Lowest level of a polyomino of 16 squares with free, hard and attractive walls

· · A · · ·
· B C D E ·
· F G H I J
· K L M · ·
N O P · · ·

In the union of these 16 unit squares, a particle has the energy ∫|∇ψ|² + ∮αψ², so that ∂ψ/∂n + αψ = 0 on the boundary. Here α = −1 along the left of N; α = ∞ (hard, ψ = 0) along the right of A, the right of M and the bottom of M; and α = 0 (free, or Neumann) on every other wall. Bound the lowest eigenvalue λ, in the continuum, and decide its sign. Which shared edges matter most to the lower bound?

Bounds are rounded outwards (lower ones down, upper ones up). Gaps and losses come from the printed numbers.

Along a straight run of squares, the energy per unit probability is at least the lowest level of an interval with the same length and end coefficients.

direction | runs | length | α at the ends | level ≥
along x | A | 1 | 0, ∞ | 2.467
along x | BCDE | 4 | 0, 0 | 0
along x | FGHIJ | 5 | 0, 0 | 0
along x | KLM | 3 | 0, ∞ | 0.274
along x | NOP | 3 | −1, 0 | −1.010
along y | ACGLP | 5 | 0, 0 | 0
along y | BFKO | 4 | 0, 0 | 0
along y | DHM | 3 | 0, ∞ | 0.274
along y | EI | 2 | 0, 0 | 0
along y | J, N | 1 | 0, 0 | 0

No square's two runs are cheaper than N's, so slicing gives λ ≥ −1.01.

From above, try a piecewise bilinear ψ with these corner values:

 ·  ·  0  0  ·  ·  ·
 ·  0  0  0  0  0  ·
 ·  0  0  0  0  0  0
 ·  1  1  0  0  0  0
20  5  2  0  0  ·  ·
19  7  2  1  ·  ·  ·

Summed over A to P, ∫|∇ψ|² = (0 + 0 + 0 + 0 + 0 + 6 + 4 + 0 + 0 + 0 + 60 + 16 + 0 + 1104 + 106 + 16)/6 = 656/3 and ∫ψ² = (0 + 0 + 0 + 0 + 0 + 12 + 4 + 0 + 0 + 0 + 210 + 28 + 0 + 6402 + 628 + 64)/36 = 1837/9. The integral of ψ² is 1141/3 where α = −1. So λ ≤ −1455/1837 ≤ −0.7920.

Hersch's method gives each shared edge its own number p, and adds p∫ψ² over that edge to the energy on one side and −p∫ψ² on the other, which changes nothing in total. Each square then separates into intervals with these Robin coefficients at their ends (α at walls), and λ is at least the lowest square's level. The table gives each interval's two coefficients and its ground state, with rounded constants and coordinates measured within the square, and adds up the exact levels, each rounded down.

square | x ends: ground state | y ends: ground state | level ≥
A | (0, ∞): cos(πx/2) | (−1.7, 0): cosh(1.80(1−y)) | 2.467 − 3.227 = −0.760
B | (0, 0.5): cos(0.653x) | (−0.9, 0): cosh(1.12(1−y)) | 0.426 − 1.247 = −0.821
C | (−0.5, 0.3): cosh(0.612(1−x) + 0.54) | (−0.8, 1.7): sinh(0.596(1−y) + 0.37) | −0.375 − 0.356 = −0.731
D | (−0.3, 0.6): sin(0.330(1−x) + 0.50) | (−0.7, 0): cosh(0.948(1−y)) | 0.109 − 0.898 = −0.789
E | (−0.6, 0): cosh(0.861(1−x)) | (−0.1, 0): cosh(0.322(1−y)) | −0.742 − 0.104 = −0.846
F | (0, 0.4): cos(0.593x) | (−1.1, 0.9): cosh(1.13(1−y) + 1.1) | 0.351 − 1.269 = −0.918
G | (−0.4, 0.8): sin(0.266(1−x) + 0.32) | (−0.9, 0.8): cosh(0.920(1−y) + 1.3) | 0.070 − 0.847 = −0.777
H | (−0.8, 0.9): sinh(0.775(1−x) + 1.3) | (−0.5, 0.7): sinh(0.375(1−y) + 0.60) | −0.601 − 0.141 = −0.742
I | (−0.9, 0.7): cosh(0.941(1−x) + 0.96) | (0, 0.1): cos(0.311y) | −0.886 + 0.096 = −0.790
J | (−0.7, 0): cosh(0.948(1−x)) | (0, 0): 1 | −0.898
K | (0, 0.9): cos(0.827x) | (−1.2, 1.1): cosh(1.21(1−y) + 1.5) | 0.684 − 1.465 = −0.781
L | (−0.9, 2.1): sinh(0.705(1−x) + 0.35) | (−0.7, 0.9): sinh(0.635(1−y) + 0.88) | −0.498 − 0.404 = −0.902
M | (−2.1, ∞): sinh(2.03(1−x)) | (∞, 0.5): sin(1.84y) | −4.116 + 3.373 = −0.743
N | (−1, 1.3): sinh(0.956(1−x) + 0.94) | (0, 0): 1 | −0.914
O | (−1.3, 1): cosh(1.33(1−x) + 0.98) | (0, 1.2): cos(0.918y) | −1.759 + 0.842 = −0.917
P | (−1, 0): cosh(1.20(1−x)) | (0, 0.7): cos(0.751y) | −1.440 + 0.563 = −0.877

Hence λ ≥ −0.918, set by F. Subdividing tightens this. Each row below uses the optimal p on its grid for the lower bound, and Rayleigh–Ritz with piecewise biquadratic functions for the upper one. The best trial state's kinetic energy is 1.22. Graded parts grow as 1:3:5:… from both ends.

parts per side | numbers p | functions | lower | upper | gap/kinetic energy | time
1 | 21 | 79 | −0.912 | −0.882 | 2.5% | 6 ms
2 equal | 106 | 287 | −0.903 | −0.888 | 1.2% | 10 ms
4 graded | 468 | 1087 | −0.8953 | −0.8909 | 0.36% | 40 ms
8 graded | 1960 | 4223 | −0.8929 | −0.8915 | 0.11% | 0.2 s
16 graded | 8016 | 16639 | −0.89212 | −0.89169 | 0.035% | 0.9 s

The attraction pulls λ below zero, which the bilinear trial state is the first to prove.

The undivided squares give −0.9113 with optimal p. Here one edge at a time is held at p = 0, a plain Neumann cut, and the others are re-optimized.

edge | size of its best p | λ ≥ | loss
N–O | 1.31 | −1.4393 | 0.5280
K–O | 1.26 | −0.9902 | 0.0789
O–P | 1.01 | −0.9412 | 0.0299
K–L | 0.92 | −0.9191 | 0.0078
F–K | 1.13 | −0.9175 | 0.0062
L–P | 0.69 | −0.9154 | 0.0041
L–M | 2.14 | −0.9143 | 0.0030
G–L | 0.94 | −0.9126 | 0.0013
B–F | 0.96 | −0.9119 | 0.0006
F–G | 0.48 | −0.9116 | 0.0003
G–H | 0.89 | −0.9116 | 0.0003
C–G | 0.88 | −0.9115 | 0.0002
A–C | 1.75 | −0.9114 | 0.0001
H–I | 0.99 | −0.9114 | 0.0001

No other edge costs more than the last row. The largest p, 2.14 at L–M, isn't the most needed: its two squares hold 0.3% of the best trial state, and those of N–O hold 97%.